Ternary alloy on the kagome lattice: how to share the energy among clusters

The infinite kagome lattice consists of the integer points (x, y) with x and y not both even, with metric R² = x² + xy + y². Each site holds an atom X, Y or Z. An X or Y has the energy −μ, and a pair of them has V, labelled by its symmetry class and species. Z has no energy.

class | R² | example | pairs per site
1 | 1 | (1,0) to (0,1) | 2
2 | 3 | (−1,0) to (0,1) | 2

Bound the ground-state energy per site, E₀, for (V₁_XX, V₁_YY, V₁_XY, V₂_XX, V₂_YY, V₂_XY, μ_X, μ_Y) = (6, 5, −5, 6, 3, 1, 5, 5), (3, 3, 1, 1, 2, −3, 6, 8) and (6, 3, 5, 1, 2, −1, 14, 10).

With θ and P the fractions of sites and of ordered pairs that hold those species, the energy per site is E = 2V₁_XX P₁_XX + 2V₁_YY P₁_YY + 4V₁_XY P₁_XY + 2V₂_XX P₂_XX + 2V₂_YY P₂_YY + 4V₂_XY P₂_XY − μ_X θ_X − μ_Y θ_Y. If a cluster's energy ε averages to E over its symmetry images, then E₀ ≥ min ε. Equal shares divide each coefficient by the number of such terms in the cluster. Optimized shares, from a linear program, move weight between terms that are congruent under the lattice's symmetries. Consistent marginals also allow differences of congruent products that are not in H, which average to zero too. Every bound is checked exactly on all states. The clusters need not be nested, and a site's letter also stands for its value.

sites | cluster | terms in θ_X, θ_Y, P₁_XX, P₁_YY, P₁_XY, P₂_XX, P₂_YY, P₂_XY | states up to symmetry
4 | a (0,−1), b (−1,0), c (1,0), d (0,1) | 4, 4, 2, 2, 4, 2, 2, 4 | 27
6 | a (0,−1), b (1,−1), c (−1,0), d (1,0), e (−1,1), f (0,1) | 6, 6, 6, 6, 12, 6, 6, 12 | 92
7 | a (0,−1), b (1,−1), c (−1,0), d (1,0), e (−1,1), f (0,1), g (1,1) | 7, 7, 8, 8, 16, 6, 6, 12 | 1134

The 4-site cluster can be checked by hand. The table below lists its states up to symmetry, with their sums of the terms in θ_X, θ_Y, P₁_XX, P₁_YY, P₁_XY, P₂_XX, P₂_YY, P₂_XY, and their energies.
For (6, 5, −5, 6, 3, 1, 5, 5), equal shares for (θ_X, θ_Y, P₁_XX, P₁_YY, P₁_XY, P₂_XX, P₂_YY, P₂_XY) are (−5/4, −5/4, 6, 5, −5, 6, 3, 1), which gives ε₁ ≥ −13.
For (3, 3, 1, 1, 2, −3, 6, 8), equal shares are (−3/2, −2, 3, 3, 1, 1, 2, −3), which gives ε₂ ≥ −11.
For (6, 3, 5, 1, 2, −1, 14, 10), equal shares are (−7/2, −5/2, 6, 3, 5, 1, 2, −1), which gives ε₃ ≥ −7.

abcd | sums of its terms | 4ε₁ | 2ε₂ | 2ε₃
ZZZZ | 0, 0, 0, 0, 0, 0, 0, 0 | 0 | 0 | 0
ZZZX | 1, 0, 0, 0, 0, 0, 0, 0 | −5 | −3 | −7
ZZZY | 0, 1, 0, 0, 0, 0, 0, 0 | −5 | −4 | −5
ZZXX | 2, 0, 1, 0, 0, 0, 0, 0 | 14 | 0 | −2
ZZXY | 1, 1, 0, 0, 1, 0, 0, 0 | −30 | −5 | −2
ZZYY | 0, 2, 0, 1, 0, 0, 0, 0 | 10 | −2 | −4
ZXZX | 2, 0, 0, 0, 0, 1, 0, 0 | 14 | −4 | −12
ZXZY | 1, 1, 0, 0, 0, 0, 0, 1 | −6 | −13 | −14
ZXXZ | 2, 0, 0, 0, 0, 0, 0, 0 | −10 | −6 | −14
ZXXX | 3, 0, 1, 0, 0, 1, 0, 0 | 33 | −1 | −7
ZXXY | 2, 1, 0, 0, 1, 0, 0, 1 | −31 | −14 | −11
ZXYZ | 1, 1, 0, 0, 0, 0, 0, 0 | −10 | −7 | −12
ZXYX | 2, 1, 0, 0, 1, 1, 0, 0 | −11 | −6 | −7
ZXYY | 1, 2, 0, 1, 0, 0, 0, 1 | 9 | −11 | −13
ZYZY | 0, 2, 0, 0, 0, 0, 1, 0 | 2 | −4 | −6
ZYXX | 2, 1, 1, 0, 0, 0, 0, 1 | 13 | −10 | −9
ZYXY | 1, 2, 0, 0, 1, 0, 1, 0 | −23 | −5 | −3
ZYYZ | 0, 2, 0, 0, 0, 0, 0, 0 | −10 | −8 | −10
ZYYX | 1, 2, 0, 0, 1, 0, 0, 1 | −31 | −15 | −9
ZYYY | 0, 3, 0, 1, 0, 0, 1, 0 | 17 | −2 | −5
XXXX | 4, 0, 2, 0, 0, 2, 0, 0 | 76 | 4 | 0
XXXY | 3, 1, 1, 0, 1, 1, 0, 1 | 12 | −9 | −4
XXYY | 2, 2, 1, 1, 0, 0, 0, 2 | 32 | −14 | −10
XYXY | 2, 2, 0, 0, 2, 1, 1, 0 | −24 | −4 | 2
XYYX | 2, 2, 0, 0, 2, 0, 0, 2 | −52 | −22 | −8
XYYY | 1, 3, 0, 1, 1, 0, 1, 1 | −4 | −9 | −4
YYYY | 0, 4, 0, 2, 0, 0, 2, 0 | 44 | 4 | 0

For (6, 5, −5, 6, 3, 1, 5, 5), take species Y at (1,1); species X at (1,0); otherwise species Z, with periods (2,0), (0,2) (3-site cell). Its moments (θ_X, θ_Y, P₁_XX, P₁_YY, P₁_XY, P₂_XX, P₂_YY, P₂_XY) are (1/3, 1/3, 0, 0, 1/6, 0, 0, 1/6), so E₀ ≤ −6. The table gives a lowest state of each cluster under equal shares, and its lower bounds. Gaps, in brackets, are relative to the ordering energy (a uniformly random configuration’s energy minus this one’s), −2/3 + 6 = 16/3. Consistent marginals gain nothing over optimized shares on these clusters. An entry “same” repeats the bound to its left.

sites | lowest state | equal | optimized
4 | XYYX | −13 (131%) | same
6 | ZXYYXZ | −6 | same
7 | ZXYYXYX | −51/7 (24%) | −6

So E₀ = −6. On 7 sites equal shares pick ZXYYXYX, which, averaged over the cluster's symmetries, gives ⟨bˣdʸ⟩ = 1 but ⟨dˣgʸ⟩ = 0 (aˣ is 1 if a holds X, and otherwise 0), although these are congruent.

For (3, 3, 1, 1, 2, −3, 6, 8), take species X where y ≡ 0 mod 2; otherwise species Y (3-site cell). Its moments are (1/3, 2/3, 0, 1/3, 1/3, 0, 1/3, 1/3), so E₀ ≤ −20/3. Gaps, in brackets, are relative to the ordering energy, −32/9 + 20/3 = 28/9. Consistent marginals gain nothing over optimized shares on these clusters.

sites | lowest state | equal | optimized
4 | XYYX | −11 (139%) | same
6 | XXYYXX | −20/3 | same
7 | XYXXYXY | −151/21 (17%) | −20/3

So E₀ = −20/3. On 7 sites equal shares pick XYXXYXY, which gives ⟨dʸfˣ⟩ = 0 but ⟨dˣgʸ⟩ = 1.

For (6, 3, 5, 1, 2, −1, 14, 10), take species Y where y ≡ 1 mod 4; species X for 3; otherwise species Z (6-site cell). Its moments are (1/3, 1/3, 1/6, 1/6, 0, 0, 0, 1/6), so E₀ ≤ −17/3. Gaps, in brackets, are relative to the ordering energy, −32/9 + 17/3 = 19/9. Consistent marginals gain nothing over optimized shares on these clusters.

sites | lowest state | equal | optimized
4 | ZXZY | −7 (63%) | same
6 | ZXXZZY | −20/3 (47%) | same
7 | ZXXZZYX | −547/84 (40%) | −17/3

So E₀ = −17/3. On 7 sites equal shares pick ZXXZZYX, which gives ⟨dˣ⟩ = 0 but ⟨gˣ⟩ = 1.

The linear programs for the two largest clusters took 0.05 s on 6 sites and 0.6 s on 7 sites.